Stability against breakup of charges (+5, −2, −2, −1) of masses (3, 3, 2, 1)

Four point charges move in continuous three-dimensional space, with H = Σ pᵢ²/2mᵢ + Σᵢ<ⱼ qᵢqⱼ/rᵢⱼ and ħ = 1. Particles 1 to 4 have charges +5, −2, −2, −1 and masses 3, 3, 2, 1. E is the bottom of the spectrum, at zero total momentum. Labels such as 12 name groups of particles. Is there a bound state, and by how much?

All bounds are rounded outwards (lower ones down, upper ones up). Percentages come from the printed numbers and, except the first trial function's, are rounded down.

By the HVZ theorem the continuum starts at the lowest breakup into two fragments. A trial energy proves binding only against lower bounds on those. A fragment with no attraction counts as 0, and a pair with attraction −g/r and ν = 1/mᵢ + 1/mⱼ has −g²/(2ν). Triples are bounded below by a verified local energy (Barta) or by their pairs. Upper bounds come from Gaussians or from their own breakups. Rounded outwards:
12: g = 10, ν = 2/3, energy −75
13: g = 10, ν = 5/6, energy −60
14: g = 5, ν = 4/3, energy −9.375
123: [−106.987, −106.616], at least 42% below its pair 12
124: [−79.047, −78.904], at least 5.2% below its pair 12
134: [−64.002, −63.888], at least 6.4% below its pair 13

The breakups are:
fragments | their charges | energy
123 + 4 | +1, −1 | [−106.987, −106.616]
124 + 3 | +2, −2 | [−79.047, −78.904]
12 + 34 | +3, −3 | −75
134 + 2 | +2, −2 | [−64.002, −63.888]
13 + 24 | +3, −3 | −60
14 + 23 | +4, −4 | −9.375
234 + 1 | −5, +5 | 0
The lowest is 123 + 4. If the lowest breakup has oppositely charged fragments, their 1/r tail binds them. Here every breakup is of that type. So the system is bound whatever a trial function gives.

A first trial function is exp(−Σ aᵢⱼrᵢⱼ²), with a₁₂ = 56, a₁₃ = 24, a₁₄ = 0.17 and the rest zero. Its kinetic energy is (3/2)Σaν ≈ (3/2)(56 × 2/3 + 24 × 5/6 + 0.17 × 4/3) ≈ 86.3. Each ⟨1/r⟩ is √(8/(πΩ)), where Ω is the pair's resistance in a network of conductances aᵢⱼ: Ω₁₂ = 0.01786, Ω₁₃ = 0.04167, Ω₁₄ = 5.882, Ω₂₃ = 0.05952, Ω₂₄ = 5.900, Ω₃₄ = 5.924. The potential energy is −10 × 11.94 − 10 × 7.817 − 5 × 0.6580 + 4 × 6.541 + 2 × 0.6570 + 2 × 0.6556 ≈ −172.1. The total, about −85.8, is 20% short of −106.987.

Sums of such Gaussians, with every aᵢⱼ locally optimized as a random search adds terms, under a growing cap on their widths, give in ball arithmetic the upper bounds U. Margins are relative, and rounded down.
Gaussians | U | margin below −106.987 | below −106.616 (no proof) | seconds
1 | −87.5 | −18.3% | −18.0% | 0.02
3 | −102.7 | −4.01% | −3.68% | 0.08
8 | −106.3 | −0.643% | −0.297% | 0.3
20 | −106.970 | −0.0159% | 0.332% | 0.8
60 | −107.081 | 0.0878% | 0.436% | 2.1
200 | −107.094 | 0.100% | 0.448% | 11

U first passes −106.987 with 60 Gaussians. The system is bound, by at least 0.107. A separate splitting of H into triples gives E ≥ −107.68, so the binding energy is at most 1.07.

In the last trial state (⟨1/r⟩ is rounded so as to raise the energy, and ⟨r⟩ is uncertified):
pairs | qᵢqⱼ | ⟨1/r⟩ | ⟨r⟩ | ⟨r⟩ of the pair alone
12 | −10 | 14.033 | 0.109 | 0.100
13 | −10 | 10.231 | 0.151 | 0.125
14 | −5 | 0.97740 | 1.58 | 0.400
23 | +4 | 7.3759 | 0.181 | –
24 | +2 | 0.96820 | 1.58 | –
34 | +2 | 0.95681 | 1.58 | –